Three-index conditions on a few orbitals: HPSH⁻, (6e, 6o)

The model geometry is C1, with these bond lengths in Å: P–S 2.16; P–H1 1.45; S–H2 1.38. Angles: H1–P–S 96°, H2–S–P 106°. Dihedral: H1–P–S–H2 −89°. H is the Coulomb Hamiltonian of 6 electrons in the 6 natural orbitals of a singlet CASSCF/cc-pVDZ solution, with 14 inner orbitals kept full. This finite model is defined by its integrals in double precision, and its lower bounds say nothing about the continuum.

Orbitals (main atomic weights):
1: σ(P–S); S 3p 50%, P 3p 38%
2: σ(P–H1); H1 1s 48%, P 3p 40%
3: σ(S–H2); S 3p 49%, H2 1s 43%
4: σ*(S–H2); H2 1s 43%, S 3p 32%
5: σ*(P–H1); H1 1s 39%, P 3p 37%
6: σ*(P–S); P 3p 54%, S 3p 27%

The determinant Φ with occupations |222000⟩ lies at −739.4232 hartree. E is H's lowest singlet eigenvalue, in millihartree (mEh) from there, and −E will be called the correlation energy. On which orbitals must T1 and T2′ be imposed to mend the DQG lower bound?

Energy bounds are rounded outwards (lower ones down, upper ones up). The gaps and percentages that follow come from the printed numbers.

⟨H⟩ is linear in the one- and two-electron density matrices (the moments), so its minimum under conditions that every state obeys is a lower bound, here certified in interval arithmetic. The minimizing moments are called the optimum. With annihilators a, occupations n = a†a and their total N, ⟨B†B⟩ ≥ 0 for any linear combination B of monomials aa (D), a†a† (Q) or a†a (G). For aaa (T1) or a†aa (T2), the three-electron terms cancel in ⟨B†B + BB†⟩ ≥ 0. T2′ is ⟨B†B + CC†⟩ ≥ 0, where C is of type a†aa and B adds single annihilators to it. The moments are spin-invariant, and obey the sum rules ⟨X(N − 6)⟩ = ⟨XS_z⟩ = 0 for X = 1 or a†a.

Full CI (175 singlet functions) gives a state Ψ with the leading weights |222000⟩ 0.966, |220200⟩ 0.0076, |202020⟩ 0.0071, |022002⟩ 0.0034, |022101⟩ 0.0018, |220110⟩ 0.0013 and occupations 1.981, 1.977, 1.974, 0.026, 0.023, 0.018. Ψ proves E ≤ −43.7598 and is numerically exact, so a lower bound's gap to that is its own slack. DQG gives E ≥ −45.224 in 0.2 s, a gap of 1.4642 mEh, or 3.3% of the correlation energy.

Restricted to k orbitals, T1 and T2′ are matrices with one row for each operator, or k(2k² − k + 1) spin-adapted rows. The DQG optimum, with (uncertified) occupations 1.979, 1.976, 1.975, 0.026, 0.024, 0.021, violates them by over 10⁻⁵ on 1 of the 15 pairs, 10 of the 20 triples and 15 of the 15 quadruples of orbitals. An eigenvalue is the least value of a condition's mean square over B with coefficients of norm 1. Each line below adds the conditions on one of the most violated sets to DQG, or on all sets of a size at once, as separate matrices.
orbitals | rows | lowest eigenvalue | E ≥ | DQG gap closed
{1,3} | 14 | −0.00018 | −45.222 | 0.1%
{4,5,6} | 48 | −0.00094 | −45.170 | 3.7%
{1,2,3} | 48 | −0.00061 | −45.168 | 3.8%
{1,3,6} | 48 | −0.00034 | −45.218 | 0.4%
{1,3,4,6} | 116 | −0.0019 | −45.121 | 7.0%
{1,2,5,6} | 116 | −0.0015 | −45.179 | 3.1%
{1,4,5,6} | 116 | −0.0014 | −45.063 | 11%
{3,4,5,6} | 116 | −0.0012 | −45.012 | 14%
all pairs | 210 | – | −45.222 | 0.1%
all triples | 960 | – | −45.125 | 6.8%
all quadruples | 1740 | – | −44.674 | 38%

Now grow the best of those quadruples, 3 [σ(S–H2)], 4 [σ*(S–H2)], 5 [σ*(P–H1)] and 6 [σ*(P–S)], by adding each time the orbital that exposes the lowest eigenvalue. The DQG optimum violates T1 on the set. Take B₁ = a₆↑a₅↑a₃↑, B₂ = a₅↑a₄↑a₃↑ and B₃ = a₆↑a₄↑a₃↑ (braces are anticommutators).
rounded mean of | Ψ | DQG
{B₁†, B₁} = n₃↑n₅↑n₆↑ + (1−n₃↑)(1−n₅↑)(1−n₆↑) = 1 − n₃↑ − n₅↑ − n₆↑ + n₃↑n₅↑ + n₃↑n₆↑ + n₅↑n₆↑ | 0.00950 | 0.00752
{B₂†, B₂} = n₃↑n₄↑n₅↑ + (1−n₃↑)(1−n₄↑)(1−n₅↑) | 0.00179 | 0.00211
{B₃†, B₃} = n₃↑n₄↑n₆↑ + (1−n₃↑)(1−n₄↑)(1−n₆↑) | 0.00127 | 0.00127
{B₁†, B₂} = −[n₃↑n₅↑ − (1−n₃↑)(1−n₅↑)]a†₆↑a₄↑ = (1 − n₃↑ − n₅↑)a†₆↑a₄↑ | −0.00291 | −0.00343
{B₁†, B₃} = [n₃↑n₆↑ − (1−n₃↑)(1−n₆↑)]a†₅↑a₄↑ = −(1 − n₃↑ − n₆↑)a†₅↑a₄↑ | 0.00291 | 0.00303
{B₂†, B₃} = [n₃↑n₄↑ − (1−n₃↑)(1−n₄↑)]a†₅↑a₆↑ = −(1 − n₃↑ − n₄↑)a†₅↑a₆↑ | −0.00101 | −0.00076
For B = B₁ + B₂ − 2B₃, the last column gives ⟨B†B + BB†⟩ = 0.00752 + 0.00211 + 4×0.00127 − 2×0.00343 − 4×0.00303 + 4×0.00076 = −0.00123, against 0.00295 in Ψ.
The DQG optimum violates T2′ on the set. Take B₁ = a†₄↓a₅↑a₃↑, B₂ = a†₄↓a₆↑a₃↑ and B₃ = a†₄↓a₄↑a₃↑.
rounded mean of | Ψ | DQG
{B₁†, B₁} = n₃↑(1−n₄↓)n₅↑ + (1−n₃↑)n₄↓(1−n₅↑) = n₄↓ − n₃↑n₄↓ + n₃↑n₅↑ − n₄↓n₅↑ | 0.0186 | 0.0157
{B₂†, B₂} = n₃↑(1−n₄↓)n₆↑ + (1−n₃↑)n₄↓(1−n₆↑) | 0.0151 | 0.0147
{B₃†, B₃} = n₃↑n₄↑(1−n₄↓) + (1−n₃↑)(1−n₄↑)n₄↓ | 0.0031 | 0.0020
{B₁†, B₂} = [n₃↑(1−n₄↓) − (1−n₃↑)n₄↓]a†₅↑a₆↑ = (n₃↑ − n₄↓)a†₅↑a₆↑ | −0.0018 | −0.0018
{B₁†, B₃} = [n₃↑(1−n₄↓) − (1−n₃↑)n₄↓]a†₅↑a₄↑ = (n₃↑ − n₄↓)a†₅↑a₄↑ | 0.0052 | 0.0045
{B₂†, B₃} = [n₃↑(1−n₄↓) − (1−n₃↑)n₄↓]a†₆↑a₄↑ = (n₃↑ − n₄↓)a†₆↑a₄↑ | 0.0042 | 0.0039
For B = B₁ + B₂ − 3B₃, the last column gives ⟨B†B + BB†⟩ = 0.0157 + 0.0147 + 9×0.0020 − 2×0.0018 − 6×0.0045 − 6×0.0039 = −0.0056, against 0.0016 in Ψ. With 116 rows on {3,4,5,6} (0.2 s), E ≥ −45.012: 14% of the DQG gap is closed.

Adding orbital 1 or 2 would expose an eigenvalue of −0.0020 or −0.0017, so 1 [σ(P–S)] is next. The previous optimum violates T1 on the enlarged set. Take B₁ = a₅↑a₄↑a₃↑, B₂ = a₆↑a₄↑a₁↑ and B₃ = a₆↑a₄↑a₃↑.
rounded mean of | Ψ | optimum
{B₁†, B₁} = n₃↑n₄↑n₅↑ + (1−n₃↑)(1−n₄↑)(1−n₅↑) = 1 − n₃↑ − n₄↑ − n₅↑ + n₃↑n₄↑ + n₃↑n₅↑ + n₄↑n₅↑ | 0.00179 | 0.00182
{B₂†, B₂} = n₁↑n₄↑n₆↑ + (1−n₁↑)(1−n₄↑)(1−n₆↑) | 0.00130 | 0.00133
{B₃†, B₃} = n₃↑n₄↑n₆↑ + (1−n₃↑)(1−n₄↑)(1−n₆↑) | 0.00127 | 0.00100
{B₁†, B₂} = [n₄↑ + (1−n₄↑)]a†₃↑a†₅↑a₆↑a₁↑ = a†₃↑a†₅↑a₆↑a₁↑ | 0.00087 | 0.00106
{B₁†, B₃} = [n₃↑n₄↑ − (1−n₃↑)(1−n₄↑)]a†₅↑a₆↑ = −(1 − n₃↑ − n₄↑)a†₅↑a₆↑ | −0.00101 | −0.00086
{B₂†, B₃} = [n₄↑n₆↑ − (1−n₄↑)(1−n₆↑)]a†₁↑a₃↑ = −(1 − n₄↑ − n₆↑)a†₁↑a₃↑ | 0.00021 | 0.00047
For B = B₁ − B₂ + B₃, the last column gives ⟨B†B + BB†⟩ = 0.00182 + 0.00133 + 0.00100 − 2×0.00106 − 2×0.00086 − 2×0.00047 = −0.00063, against 0.00018 in Ψ.
The previous optimum violates T2′ on the enlarged set. Take B₁ = a†₆↓a₅↑a₁↑, B₂ = a†₆↓a₄↑a₁↑ and B₃ = a†₆↓a₆↑a₁↑.
rounded mean of | Ψ | optimum
{B₁†, B₁} = n₁↑n₅↑(1−n₆↓) + (1−n₁↑)(1−n₅↑)n₆↓ = n₆↓ + n₁↑n₅↑ − n₁↑n₆↓ − n₅↑n₆↓ | 0.01480 | 0.01368
{B₂†, B₂} = n₁↑n₄↑(1−n₆↓) + (1−n₁↑)(1−n₄↑)n₆↓ | 0.01473 | 0.01342
{B₃†, B₃} = n₁↑n₆↑(1−n₆↓) + (1−n₁↑)(1−n₆↑)n₆↓ | 0.00304 | 0.00228
{B₁†, B₂} = [n₁↑(1−n₆↓) − (1−n₁↑)n₆↓]a†₅↑a₄↑ = (n₁↑ − n₆↓)a†₅↑a₄↑ | −0.00152 | −0.00134
{B₁†, B₃} = [n₁↑(1−n₆↓) − (1−n₁↑)n₆↓]a†₅↑a₆↑ = (n₁↑ − n₆↓)a†₅↑a₆↑ | −0.00303 | −0.00290
{B₂†, B₃} = [n₁↑(1−n₆↓) − (1−n₁↑)n₆↓]a†₄↑a₆↑ = (n₁↑ − n₆↓)a†₄↑a₆↑ | −0.00505 | −0.00513
For B = B₁ + B₂ + 3B₃, the last column gives ⟨B†B + BB†⟩ = 0.01368 + 0.01342 + 9×0.00228 − 2×0.00134 − 6×0.00290 − 6×0.00513 = −0.00324, against 0.00537 in Ψ. With 230 rows on {1,3,4,5,6} (0.5 s), E ≥ −44.506: 49% of the DQG gap is closed.

Orbital 2 [σ(P–H1)] comes last. The previous optimum violates T1 on the enlarged set. Take B₁ = a₅↑a₃↑a₁↑, B₂ = a₆↑a₂↑a₁↑ and B₃ = a₄↑a₃↑a₁↑.
rounded mean of | Ψ | optimum
{B₁†, B₁} = n₁↑n₃↑n₅↑ + (1−n₁↑)(1−n₃↑)(1−n₅↑) = 1 − n₁↑ − n₃↑ − n₅↑ + n₁↑n₃↑ + n₁↑n₅↑ + n₃↑n₅↑ | 0.00905 | 0.00639
{B₂†, B₂} = n₁↑n₂↑n₆↑ + (1−n₁↑)(1−n₂↑)(1−n₆↑) | 0.00179 | 0.00224
{B₃†, B₃} = n₁↑n₃↑n₄↑ + (1−n₁↑)(1−n₃↑)(1−n₄↑) | 0.00114 | 0.00061
{B₁†, B₂} = [n₁↑ + (1−n₁↑)]a†₃↑a†₅↑a₆↑a₂↑ = a†₃↑a†₅↑a₆↑a₂↑ | 0.00091 | 0.00104
{B₁†, B₃} = [n₁↑n₃↑ − (1−n₁↑)(1−n₃↑)]a†₅↑a₄↑ = −(1 − n₁↑ − n₃↑)a†₅↑a₄↑ | 0.00184 | 0.00139
{B₂†, B₃} = [n₁↑ + (1−n₁↑)]a†₂↑a†₆↑a₄↑a₃↑ = a†₂↑a†₆↑a₄↑a₃↑ | −0.00081 | −0.00126
For B = B₁ − 2B₂ − 3B₃, the last column gives ⟨B†B + BB†⟩ = 0.00639 + 4×0.00224 + 9×0.00061 − 4×0.00104 − 6×0.00139 − 12×0.00126 = −0.00678, against 0.00207 in Ψ.
The previous optimum violates T2′ on the enlarged set. Take B₁ = a†₂↓a₅↑a₁↑, B₂ = a†₁↓a₄↑a₃↑, B₃ = a†₁↓a₅↑a₂↑ and B₄ = a†₁↓a₆↑a₁↑, with {B₁†, B₂} = 0.
rounded mean of | Ψ | optimum
{B₁†, B₁} = n₁↑(1−n₂↓)n₅↑ + (1−n₁↑)n₂↓(1−n₅↑) = n₂↓ − n₁↑n₂↓ + n₁↑n₅↑ − n₂↓n₅↑ | 0.01586 | 0.01367
{B₂†, B₂} = (1−n₁↓)n₃↑n₄↑ + n₁↓(1−n₃↑)(1−n₄↑) | 0.00408 | 0.00420
{B₃†, B₃} = (1−n₁↓)n₂↑n₅↑ + n₁↓(1−n₂↑)(1−n₅↑) | 0.00266 | 0.00236
{B₄†, B₄} = n₁↑(1−n₁↓)n₆↑ + (1−n₁↑)n₁↓(1−n₆↑) | 0.00237 | 0.00199
{B₁†, B₃} = −[n₅↑ + (1−n₅↑)]a†₁↑a†₁↓a₂↓a₂↑ = −a†₁↑a†₁↓a₂↓a₂↑ | −0.00183 | −0.00281
{B₁†, B₄} = −[n₁↑ + (1−n₁↑)]a†₁↓a†₅↑a₆↑a₂↓ = −a†₁↓a†₅↑a₆↑a₂↓ | −0.00001 | 0.00128
{B₂†, B₃} = [(1−n₁↓) + n₁↓]a†₃↑a†₄↑a₅↑a₂↑ = a†₃↑a†₄↑a₅↑a₂↑ | −0.00114 | −0.00114
{B₂†, B₄} = [(1−n₁↓) + n₁↓]a†₃↑a†₄↑a₆↑a₁↑ = a†₃↑a†₄↑a₆↑a₁↑ | 0.00171 | 0.00166
{B₃†, B₄} = [(1−n₁↓) + n₁↓]a†₂↑a†₅↑a₆↑a₁↑ = a†₂↑a†₅↑a₆↑a₁↑ | 0.00124 | 0.00125
For B = B₁ + 2B₂ + 3B₃ − 3B₄, the last column gives ⟨B†B + BB†⟩ = 0.01367 + 4×0.00420 + 9×0.00236 + 9×0.00199 − 6×0.00281 − 6×0.00128 − 12×0.00114 − 12×0.00166 − 18×0.00125 = −0.01102, against 0.01001 in Ψ. With 402 rows on {1,2,3,4,5,6} (1.5 s), E ≥ −43.7682: 99.4% of the DQG gap is closed, and 0.0084 mEh (0.019% of the correlation energy) is left.

Leaving one orbital out loses part of the full gain, from DQG to T1 and T2′ on all orbitals:
orbital | occupation in Ψ | E ≥ | share of the full gain lost
1 [σ(P–S)] | 1.981 | −44.697 | 64%
2 [σ(P–H1)] | 1.977 | −44.506 | 51%
3 [σ(S–H2)] | 1.974 | −44.515 | 51%
4 [σ*(S–H2)] | 0.026 | −44.491 | 50%
5 [σ*(P–H1)] | 0.023 | −44.595 | 57%
6 [σ*(P–S)] | 0.018 | −44.631 | 59%